Exactly solvable pieces for the mixed-spin (1, 1/2) Heisenberg model on the triangular kagome lattice with centred dodecagons, J = (1/2, 1, 1, 1/4)

Spins 1 (A and B sites) and 1/2 (C sites) sit on the infinite triangular kagome lattice with centred dodecagons. Its 2D cell has ten sites (A, B1 to B3, C1 to C6), and C4(−1,1) is C4 shifted by (−1,1) cells. Each cell's 30 bonds form four symmetry classes:
class 1, J₁ = 1/2: B1–C1, B1–C2, B1–C3, B1–C4, B2–C1, B2–C4(−1,1), B2–C5, B2–C6(−1,1), B3–C2(0,−1), B3–C3, B3–C5(0,−1), B3–C6 (making a connected net)
class 2, J₂ = 1: C1–C2, C1–C5, C2–C5, C3–C4, C3–C6, C4–C6 (making triangles)
class 3, J₃ = 1: A–B1, A–B1(−1,0), A–B2, A–B2(0,−1), A–B3, A–B3(−1,1) (spokes, making a connected net)
class 4, J₄ = 1/4: A–C1, A–C2(−1,0), A–C3, A–C4(−1,0), A–C5(0,−1), A–C6(−1,1) (spokes, making six-arm stars)
H = Σ J Sᵢ·Sⱼ counts each bond once, with ħ = 1. Bound the ground-state energy per site, e.

Decimal bounds are rounded outwards (lower ones down, upper ones up). Gaps and percentages come from the printed numbers.

Let cₖ be the mean of ⟨S·S⟩ over class k. The classes have 6/5, 3/5, 3/5 and 3/5 bonds per site, so e = (3/5)c₁ + (3/5)c₂ + (3/5)c₃ + (3/20)c₄. An operator inequality on a small piece, averaged over its symmetry copies, constrains c₁, c₂, c₃ and c₄ in any state. Minimizing e under such constraints gives a lower bound. A piece's sites are numbered as listed, and a sum of spins shares its letter with its quantum number.

Single bonds allow −1 ≤ c₁, c₄ ≤ 1/2 for spins 1/2 and 1, −3/4 ≤ c₂ ≤ 1/4 for spins 1/2 and 1/2 and −2 ≤ c₃ ≤ 1 for spins 1 and 1, so e ≥ −12/5, with the optimum c = (−1, −3/4, −2, −1).

Stars.
(a) On the four-arm star {C1, C2, C5, B1, B2}, K = S₂+S₃+S₄+S₅ and T = S₁+K give S₁·K = (1/2)T(T+1) − (1/2)K(K+1) − 3/8, with minimum −2 at (K, T) = (3, 5/2) (next −3/2 at (2, 3/2), then −1 at (1, 1/2)). Its bonds 1–4, 1–5 (class 1) and 1–2, 1–3 (class 2) give 2c₁ + 2c₂ ≥ −2, which the last optimum's −7/2 violates.
(b) On the five-arm star {C1, C2, C5, A, B1, B2}, K = S₂+…+S₆ and T = S₁+K give S₁·K = (1/2)T(T+1) − (1/2)K(K+1) − 3/8, with minimum −5/2 at (K, T) = (4, 7/2) (next −2 at (3, 5/2), then −3/2 at (2, 3/2)). Its bonds 1–5, 1–6 (class 1), 1–2, 1–3 (class 2) and 1–4 (class 4) give 2c₁ + 2c₂ + c₄ ≥ −5/2, which the last optimum's −9/2 violates.
(c) On the six-arm star {A, B1, B2, B3, B1(−1,0), B2(0,−1), B3(−1,1)}, K = S₂+…+S₇ and T = S₁+K give S₁·K = (1/2)T(T+1) − (1/2)K(K+1) − 1, with minimum −7 at (K, T) = (6, 5) (next −6 at (5, 4), then −5 at (4, 3)). Its six bonds of class 3 give 6c₃ ≥ −7, which the last optimum's −12 violates.
By (a), (b) and (c), e = (3/20)(2c₁ + 2c₂) + (3/20)(2c₁ + 2c₂ + c₄) + (1/10)(6c₃) ≥ −3/10 − 3/8 − 7/10 = −11/8, now at c = (−1/2, −1/2, −7/6, −1/2).

Simplices.
(d) On the triangle {C1, A, B2}, T = S₁+S₂+S₃ gives S₁·S₂ + S₁·S₃ + S₂·S₃ = (1/2)T(T+1) − 19/8, with minimum −2 at T = 1/2 (next −1/2 at 3/2, then 2 at 5/2). Its bonds 1–3 (class 1), 2–3 (class 3) and 1–2 (class 4) give c₁ + c₃ + c₄ ≥ −2, which the last optimum's −13/6 violates.
(e) On the triangle {C1, C2, C5}, T = S₁+S₂+S₃ gives S₁·S₂ + S₁·S₃ + S₂·S₃ = (1/2)T(T+1) − 9/8, with minimum −3/4 at T = 1/2 (next 3/4 at 3/2). Its three bonds of class 2 give 3c₂ ≥ −3/4, which the last optimum's −3/2 violates.
The new optimum also rests on a piece of an earlier kind.
(f) On the six-arm star {B1, C1, C2, C3, C4, A, A(1,0)}, K = S₂+…+S₇ and T = S₁+K give S₁·K = (1/2)T(T+1) − (1/2)K(K+1) − 1, with minimum −5 at (K, T) = (4, 3) (next −4 at (3, 2), then −3 at (2, 1)). Its bonds 1–2, 1–3, 1–4, 1–5 (class 1) and 1–6, 1–7 (class 3) give 4c₁ + 2c₃ ≥ −5, which the last optimum's −13/3 satisfies.
By (c), (f), (d) and (e), e = (3/80)(6c₃) + (9/80)(4c₁ + 2c₃) + (3/20)(c₁ + c₃ + c₄) + (1/5)(3c₂) ≥ −21/80 − 9/16 − 3/10 − 3/20 = −51/40, now at c = (−2/3, −1/4, −7/6, −1/6).

Complete multipartite pieces gain nothing, as c = (−2/3, −1/4, −7/6, −1/6) still satisfies all 4 inequalities kept for these pieces, which aren't listed here.

Pieces with weighted inner bonds.
(g) On the braced square {C5, B1, C1, C2}, K = S₁+S₂, L = S₃+S₄ and T = K+L give 2K·L + 5S₃·S₄ = T(T+1) + (3/2)L(L+1) − K(K+1) − 15/4, with minimum −15/4 at (K, L, T) = (1/2, 0, 1/2), (3/2, 0, 3/2) and (3/2, 1, 1/2) (next −3/4 at (1/2, 1, 1/2) and (3/2, 1, 3/2)). Its bonds 2–3, 2–4 (class 1) and 1–3, 1–4, 3–4 (class 2), counted with their weights, give 4c₁ + 9c₂ ≥ −15/4, which the last optimum's −59/12 violates.
(h) On the three-triangle windmill {B1, C3, A, C4, A(1,0), C1, C2}, K = S₂+S₃, L = S₄+S₅, M = S₆+S₇, N = K+L+M and T = S₁+N give 3S₁·N + 3S₆·S₇ + 2S₄·S₅ + 2S₂·S₃ = (3/2)T(T+1) − (3/2)N(N+1) + (3/2)M(M+1) + L(L+1) + K(K+1) − 43/4, with minimum −49/4 at (K, L, M, N, T) = (1/2, 1/2, 0, 1, 0), (1/2, 1/2, 1, 2, 1), (1/2, 3/2, 0, 2, 1), (1/2, 3/2, 1, 3, 2) and others (next −37/4). Its bonds 1–2, 1–4, 1–6, 1–7 (class 1), 6–7 (class 2), 1–3, 1–5 (class 3) and 2–3, 4–5 (class 4), counted with their weights, give 12c₁ + 3c₂ + 6c₃ + 4c₄ ≥ −49/4, which the last optimum's −197/12 violates.
By (c), (e), (g) and (h), e = (1/16)(6c₃) + (1/20)(3c₂) + (3/80)(4c₁ + 9c₂) + (3/80)(12c₁ + 3c₂ + 6c₃ + 4c₄) ≥ −7/16 − 3/80 − 9/64 − 147/320 = −43/40, now at c = (−3/8, −1/4, −7/6, 0).

Trial states give upper bounds.
Point the spins in a plane, with A at 0°, B1 at 180°, B2 at 165°, B3 at 195°, C1 at 285°, C2 at 75°, C3 at 75°, C4 at 285°, C5 at 0°, C6 at 0° in every cell. Then c₁ = (1/6)cos 105° + (1/6)cos 120° + (1/6)cos 165°, c₂ = (1/6)cos 75° + (1/12)cos 150°, c₃ = (2/3)cos 165° + (1/3)cos 180° and c₄ = (1/6)cos 0° + (1/3)cos 75°, so e ≤ −0.7383.
Put B1, B2, B3, C5 and C6 down and A, C1, C2, C3 and C4 up in every cell. Then 8 of 12, 4 of 6, 6 of 6 and 2 of 6 bonds are antiparallel, so c = (−1/6, −1/12, −1, 1/6) and e ≤ −29/40 = −0.725.
On each antiparallel bond of class 1, 2 or 3, with i up and j down, now apply exp(−2iθ SˣᵢSʸⱼ), and write s = sin θ, u = cos θ. These gates commute, and a partner of spin S shortens a site's mean spin by u^(2S). Summing 2S over a site's partners gives m = 12 (A), 8 (B1), 6 (B2, B3), 5 (C1, C2, C3, C4) and 2 (C5, C6). With g = uᵐ⁻¹, a gated bond's ⟨S·S⟩ is multiplied by gᵢgⱼ + s(gᵢ + gⱼ), and any other's by u^(2S) for each partner that its ends don't share:
  c₁ = (1/6)u⁶ − (1/6)u⁹ − (1/6)u¹¹ − (1/3)su⁴ − (1/6)su⁵ − (1/6)su⁷
  c₂ = (1/12)u⁴ − (1/6)u⁵ − (1/6)su − (1/6)su⁴
  c₃ = −(2/3)u¹⁶ − (1/3)u¹⁸ − (2/3)su⁵ − (1/3)su⁷ − su¹¹
  c₄ = (1/3)u⁹ − (1/6)u¹⁴
At s = 0.14, c ≈ (−0.2337, −0.1241, −1.1059, 0.1598) and e ≤ −0.8542.

Each row keeps the pieces above it, except in the last column. Gaps run from the exact fractions above to the −0.8542 of the gated state, relative to its magnitude.
pieces added | inequalities kept for these pieces (the strongest for each left side) | e ≥ | gap | e ≥ from these and single bonds
single bonds | 8 | −2.4000 | 181% | −2.4000
stars | 24 | −1.3750 | 61% | −1.3750
simplices | 3 | −1.2750 | 49% | −1.5750
complete multipartite pieces | 4 | −1.2750 | 49% | −1.9125
pieces with weighted inner bonds | 138 | −1.0750 | 26% | −1.1354
The last column also rests on:
  2c₁ + 2c₃ ≥ −9/2, from equal weights on the square {C1, A, B1, B2} (opposite corners first)
  c₁ + c₂ + c₃ + c₄ ≥ −15/4, from equal weights on the square {C1, B1, C2, A} (opposite corners first)
  −2c₁ + c₃ − 2c₄ ≥ −2, from weights 1 (2–3) and −2 (1–2, 1–3) on the triangle {C1, A, B1}
  4c₁ + 15c₃ + 5c₄ ≥ −41/2, from weights 5 (1–2, 1–3, 1–4, 1–5) and 2 (3–4, 3–5) on the 5-site piece {A, B3, C1, B1, B2}
  4c₁ + 2c₂ + 2c₃ ≥ −9/2, from weights 1 (1–2, 1–3, 1–4, 1–5, 1–6, 1–7, 4–5, 6–7) on the 7-site piece {B1, A, A(1,0), C1, C2, C3, C4}
  for simplices, e = (9/20)(−c₄) + (3/5)(c₁ + c₃ + c₄) + (1/5)(3c₂) ≥ −9/40 − 6/5 − 3/20 = −63/40
  for complete multipartite pieces, e = (9/20)c₂ + (9/40)(2c₁ + 2c₃) + (3/20)(c₁ + c₂ + c₃ + c₄) ≥ −27/80 − 81/80 − 9/16 = −153/80
  for pieces with weighted inner bonds, e = (9/5080)(−2c₁ + c₃ − 2c₄) + (261/5080)(4c₁ + 9c₂) + (39/1270)(4c₁ + 15c₃ + 5c₄) + (699/10160)(4c₁ + 2c₂ + 2c₃) ≥ −9/2540 − 783/4064 − 1599/2540 − 6291/20320 = −2307/2032
Of the inequalities kept in all rows together, 156 aren't printed above, as no bound in the table needs them.

So −1.0750 ≤ e ≤ −0.8542. The gated state leaves slack 0.3646 in (c), 0.3777 in (e), 1.6983 in (g) and 3.0771 in (h). Multiplied by 1/16, 1/20, 3/80 and 3/80, that is 10%, 9%, 29% and 52% of the gap of 0.2208. With e ≤ −0.8542, single bonds and the lettered inequalities force −0.847 ≤ c₁ ≤ 0.243; c₂ ≥ −0.250; −1.167 ≤ c₃ ≤ −0.577.

Varying J₁ alone also uses:
  6c₃ + 6c₄ ≥ −10, from equal weights on the twelve-arm star {A, C1, C3, C2(−1,0), C4(−1,0), C5(0,−1), C6(−1,1), B1, B2, B3, B1(−1,0), B2(0,−1), B3(−1,1)}
  4c₁ + 2c₂ ≥ −5/2, from weights 1 (1–2, 1–3, 1–4, 1–5, 2–3, 4–5) on the bow tie {B1, C1, C2, C3, C4}
  8c₁ + 6c₂ ≥ −5, from weights 3 (1–2, 1–3, 1–4, 1–5) and 1 (2–3, 4–5) on the bow tie {C1, C2, B1, C5, B2}
  4c₁ + 6c₃ + 6c₄ ≥ −10, from weights 3 (1–2, 1–3, 1–4, 1–5) and 2 (2–3, 4–5) on the bow tie {A, C1, B2, C3, B1}
  4c₁ + 2c₂ + 2c₃ ≥ −9/2, as above
  8c₁ + 4c₃ + 4c₄ ≥ −8, from weights 2 (1–2, 1–3, 1–4, 1–5, 1–6, 1–7) and 1 (2–3, 2–4, 5–6, 5–7) on the 7-site piece {B1, A, C1, C3, A(1,0), C2, C4}
The bound is then a broken line:
J₁ | optimal c | e ≥
0 to 1/12 | (0, −1/4, −7/6, −1/2) | −37/40
1/12 to 1/4 | (−1/4, −1/4, −7/6, −1/3) | −9/10 − (3/10)J₁
1/4 to 3/8 | (−7/24, −1/4, −7/6, −1/4) | −71/80 − (7/20)J₁
3/8 to 5/9 | (−3/8, −1/4, −7/6, 0) | −17/20 − (9/20)J₁
5/9 to 25/24 | (−3/7, −19/84, −7/6, 1/7) | −57/70 − (18/35)J₁
25/24 to 9/8 | (−15/32, −5/24, −53/48, 5/32) | −489/640 − (9/16)J₁
9/8 to 19/16 | (−5/8, 0, −1, 5/16) | −177/320 − (3/4)J₁
19/16 to 2 | (−3/4, 1/4, −1, 1/2) | −3/8 − (9/10)J₁